Density-matrix bounds for BCl₂⁻ as the B–Cl1 bond stretches, (8e, 7o)

The model geometry is C2v, with these bond lengths in Å: each B–Cl 1.92. Angle: Cl1–B–Cl2 102°. From there B–Cl1 is set to r = 1.6, 1.92, 2.3, 2.8, 3.3, 3.8 and 4.8 Å, the pieces moving rigidly. At each point H is the Coulomb Hamiltonian of 8 electrons in the 7 natural orbitals of a ¹A′ CASSCF/cc-pVDZ solution, with 16 inner orbitals (13 a′, 3 a″) kept full. This finite model is defined by its integrals in double precision, and its lower bounds say nothing about the continuum.

Orbitals at 1.92 Å (Cs labels; main atomic weights):
1 (a″): π(B–Cl); Cl 3p 92%, B 2p 8%
2 (a′): σ(B–Cl); Cl 3p 78%, B 2p 21%
3 (a′): σ(B–Cl); Cl 3p 72%, B 2s 15%
4 (a′): on B; B 2s 63%, B 2p 33%
5 (a″): B 2pπ
6 (a′): σ*(B–Cl); B 2p 67%, Cl 3p 19%
7 (a′): σ*(B–Cl); B 2p 44%, Cl 3p 24%

E(r) is H's lowest singlet eigenvalue, in millihartree (mEh) from −943.715 hartree. The correlation energy will mean its depth below the restricted Hartree–Fock solution of H that is reached from Φ, the closed-shell determinant of these orbitals with most weight in that state. How do the lower bounds hold up along this path, and do MP2 or coupled cluster fall below them?

Energy bounds are rounded outwards (lower ones down, upper ones up), and MP2, CCSD and CCSD(T) energies towards E. The bounds' gaps, and the percentages that follow, come from the printed numbers.

⟨H⟩ is linear in the one- and two-electron density matrices (the moments), so its minimum under conditions that every state obeys is a lower bound, here certified in interval arithmetic. The minimizing moments are called the optimum. With annihilators a, occupations n = a†a and their total N, ⟨B†B⟩ ≥ 0 for any linear combination B of monomials aa (D), a†a† (Q) or a†a (G). For aaa (T1) or a†aa (T2), the three-electron terms cancel in ⟨B†B + BB†⟩ ≥ 0. The moments are spin-invariant, and obey the sum rules ⟨X(N − 8)⟩ = ⟨XS_z⟩ = 0 for X = 1 or a†a.

Full CI gives the trial state Ψ (¹A′), which is numerically exact, so the gaps below are the lower bounds' own slack.
r | natural occupations | weight of Φ | correlation energy | E ≤
1.6 Å | 1.99 1.99 1.99 1.91 0.09 0.02 0.01 | 0.94 | 44.4 | −3.652
1.92 Å | 2.00 1.98 1.98 1.90 0.10 0.02 0.02 | 0.93 | 48.7 | −48.439
2.3 Å | 1.99 1.99 1.98 1.88 0.09 0.04 0.02 | 0.93 | 52.3 | −46.523
2.8 Å | 1.99 1.99 1.98 1.88 0.08 0.05 0.03 | 0.92 | 56.8 | −37.484
3.3 Å | 1.99 1.99 1.98 1.87 0.08 0.06 0.03 | 0.92 | 59.5 | −30.527
3.8 Å | 1.99 1.99 1.98 1.87 0.08 0.07 0.03 | 0.92 | 60.8 | −25.450
4.8 Å | 1.99 1.99 1.98 1.87 0.07 0.07 0.03 | 0.92 | 61.9 | −19.530

Lower bounds, with each gap as a share of the correlation energy:
r | DQ | DQG | DQG+T1 | DQG+T1+T2
1.6 Å | −84.5 (182%) | −7.30 (8.2%) | −4.723 (2.4%) | −3.720 (0.15%)
1.92 Å | −125.3 (158%) | −52.80 (9.0%) | −49.824 (2.8%) | −48.532 (0.19%)
2.3 Å | −124.1 (148%) | −50.88 (8.3%) | −48.260 (3.3%) | −46.614 (0.17%)
2.8 Å | −141.2 (183%) | −41.89 (7.8%) | −39.377 (3.3%) | −37.573 (0.16%)
3.3 Å | −153.5 (207%) | −35.23 (7.9%) | −32.69 (3.6%) | −30.630 (0.17%)
3.8 Å | −159.7 (221%) | −30.33 (8.0%) | −27.75 (3.8%) | −25.563 (0.19%)
4.8 Å | −164.8 (235%) | −24.57 (8.1%) | −21.96 (3.9%) | −19.655 (0.20%)
mean seconds | 0.05 | 0.09 | 0.2 | 1.4

Next is the DQG optimum, uncertified. An eigenvalue is the least value of a condition's mean square over B with coefficients of norm 1 (– if above −10⁻⁵).
r | DQG gap | largest difference from Ψ's occupations | T1 eigenvalue | T2 eigenvalue | gap closed by T1
1.6 Å | 3.648 | 0.0085 | −0.0051 | −0.0061 | 71%
1.92 Å | 4.361 | 0.013 | −0.0061 | −0.0090 | 68%
2.3 Å | 4.357 | 0.014 | −0.0057 | −0.0081 | 60%
2.8 Å | 4.406 | 0.014 | −0.0055 | −0.0084 | 57%
3.3 Å | 4.703 | 0.016 | −0.0060 | −0.0091 | 54%
3.8 Å | 4.88 | 0.017 | −0.0063 | −0.0094 | 53%
4.8 Å | 5.04 | 0.018 | −0.0063 | −0.0095 | 52%

At 1.92 Å, Ψ has the leading weights |2222000⟩ 0.932, |2220200⟩ 0.046, |2112011⟩ 0.0055 (digits are occupations of that point's natural orbitals, in order). The DQG optimum violates T1, for example on orbitals 4 [on B], 5 [B 2pπ] and 6 [σ*(B–Cl)]. For B = a₆↑a₅↑a₄↓ (braces are anticommutators), {B†, B} = n₄↓n₅↑n₆↑ + (1−n₄↓)(1−n₅↑)(1−n₆↑) = 1 − n₄↓ − n₅↑ − n₆↑ + n₄↓n₅↑ + n₄↓n₆↑ + n₅↑n₆↑ has the mean 0.0010 in Ψ, but −0.0016 in that optimum. Alone, this inequality gives E ≥ −52.68, closing 2.8% of the gap.

That optimum also violates T2, for example on orbitals 2 [σ(B–Cl)], 4 [on B] and 6, 7 [σ*(B–Cl)]. Take B₁ = a†₆↓a₆↑a₂↑ and B₂ = a†₇↓a₆↑a₄↑.
rounded mean of | Ψ | DQG
{B₁†, B₁} = n₂↑n₆↑(1−n₆↓) + (1−n₂↑)(1−n₆↑)n₆↓ = n₆↓ + n₂↑n₆↑ − n₂↑n₆↓ − n₆↑n₆↓ | 0.0021 | 0.0010
{B₂†, B₂} = n₄↑n₆↑(1−n₇↓) + (1−n₄↑)(1−n₆↑)n₇↓ | 0.0044 | −0.0004
{B₁†, B₂} = −[n₆↑ + (1−n₆↑)]a†₂↑a†₇↓a₆↓a₄↑ = −a†₂↑a†₇↓a₆↓a₄↑ | −0.0010 | −0.0021
The last column's −0.0004 for B₂ is already impossible, and the cross term makes it worse. For B = B₁ + B₂, ⟨B†B + BB†⟩ = 0.0010 − 0.0004 − 2×0.0021 = −0.0036, against 0.0045 in Ψ. Alone, this 2×2 block gives E ≥ −52.75, closing 1.1% of the gap.

At 4.8 Å, where the DQG gap is largest in mEh, Ψ has the leading weights |2222000⟩ 0.916, |2220200⟩ 0.031, |2220020⟩ 0.029. The DQG optimum violates T2, for example on orbitals 3 [σ(B–Cl2)], 4 [on B] and 7 [σ*(B–Cl2)]. Take B₁ = a†₇↓a₄↑a₃↑ and B₂ = a†₄↓a₇↑a₃↑.
rounded mean of | Ψ | DQG
{B₁†, B₁} = n₃↑n₄↑(1−n₇↓) + (1−n₃↑)(1−n₄↑)n₇↓ = n₇↓ + n₃↑n₄↑ − n₃↑n₇↓ − n₄↑n₇↓ | 0.9187 | 0.9158
{B₂†, B₂} = n₃↑(1−n₄↓)n₇↑ + (1−n₃↑)n₄↓(1−n₇↑) | 0.0014 | 0.0008
{B₁†, B₂} = −[n₃↑ + (1−n₃↑)]a†₄↑a†₄↓a₇↓a₇↑ = −a†₄↑a†₄↓a₇↓a₇↑ | 0.0335 | 0.0516
In the last column the cross term's size exceeds the Cauchy–Schwarz limit √(0.9158×0.0008) = 0.0271. For B = B₁ − 12B₂, ⟨B†B + BB†⟩ = 0.9158 + 144×0.0008 − 24×0.0516 = −0.2074, against 0.3163 in Ψ. Alone, this 2×2 block gives E ≥ −24.48, closing 1.8% of the gap.

That optimum also violates T1, for example on orbitals 1 [Cl2 3p], 4 [on B], 5 [B 2pπ], 6 [B 2p] and 7 [σ*(B–Cl2)]. Take B₁ = a₇↑a₅↓a₁↑ and B₂ = a₆↑a₅↓a₄↑.
rounded mean of | Ψ | DQG
{B₁†, B₁} = n₁↑n₅↓n₇↑ + (1−n₁↑)(1−n₅↓)(1−n₇↑) = 1 − n₁↑ − n₅↓ − n₇↑ + n₁↑n₅↓ + n₁↑n₇↑ + n₅↓n₇↑ | 0.0044 | 0.0069
{B₂†, B₂} = n₄↑n₅↓n₆↑ + (1−n₄↑)(1−n₅↓)(1−n₆↑) | 0.0026 | −0.0004
{B₁†, B₂} = [n₅↓ + (1−n₅↓)]a†₁↑a†₇↑a₆↑a₄↑ = a†₁↑a†₇↑a₆↑a₄↑ | −0.0023 | −0.0030
The last column's −0.0004 for B₂ is already impossible, and the cross term makes it worse. For B = B₁ + 2B₂, ⟨B†B + BB†⟩ = 0.0069 − 4×0.0004 − 4×0.0030 = −0.0067, against 0.0056 in Ψ. Alone, this 2×2 block gives E ≥ −24.51, closing 1.2% of the gap.

MP2, CCSD (iterated from the CISD amplitudes) and CCSD(T) are floating-point values for the same H, on the restricted Hartree–Fock solution that Φ relaxes to.
r | HOMO–LUMO gap (hartree) | MP2 | CCSD | CCSD(T)
1.6 Å | 0.47 | 12.9 | −3.34 | −3.581
1.92 Å | 0.47 | −29.5 | −47.82 | −48.309
2.3 Å | 0.48 | −25.3 | −45.70 | −46.343
2.8 Å | 0.51 | −14.5 | −36.19 | −37.24
3.3 Å | 0.51 | −6.4 | −28.98 | −30.23
3.8 Å | 0.51 | −0.8 | −23.76 | −25.13
4.8 Å | 0.51 | 5.3 | −17.68 | −19.18
All the values shown lie above the upper bounds, and so above E.

One point's lower bound and another's upper bound enclose E(4.8 Å) − E(1.92 Å), which the trial energies put at 28.909.
conditions | at least | at most | width over that
DQG | −24.57 − (−48.439) = 23.869 | −19.530 − (−52.80) = 33.27 | 33%
DQG+T1 | −21.96 − (−48.439) = 26.479 | −19.530 − (−49.824) = 30.294 | 13%
DQG+T1+T2 | −19.655 − (−48.439) = 28.784 | −19.530 − (−48.532) = 29.002 | 0.75%
DQG+T1 proves that 1.92 Å is the lowest of these points in this orbital space, whereas DQG cannot rule out 2.3 Å.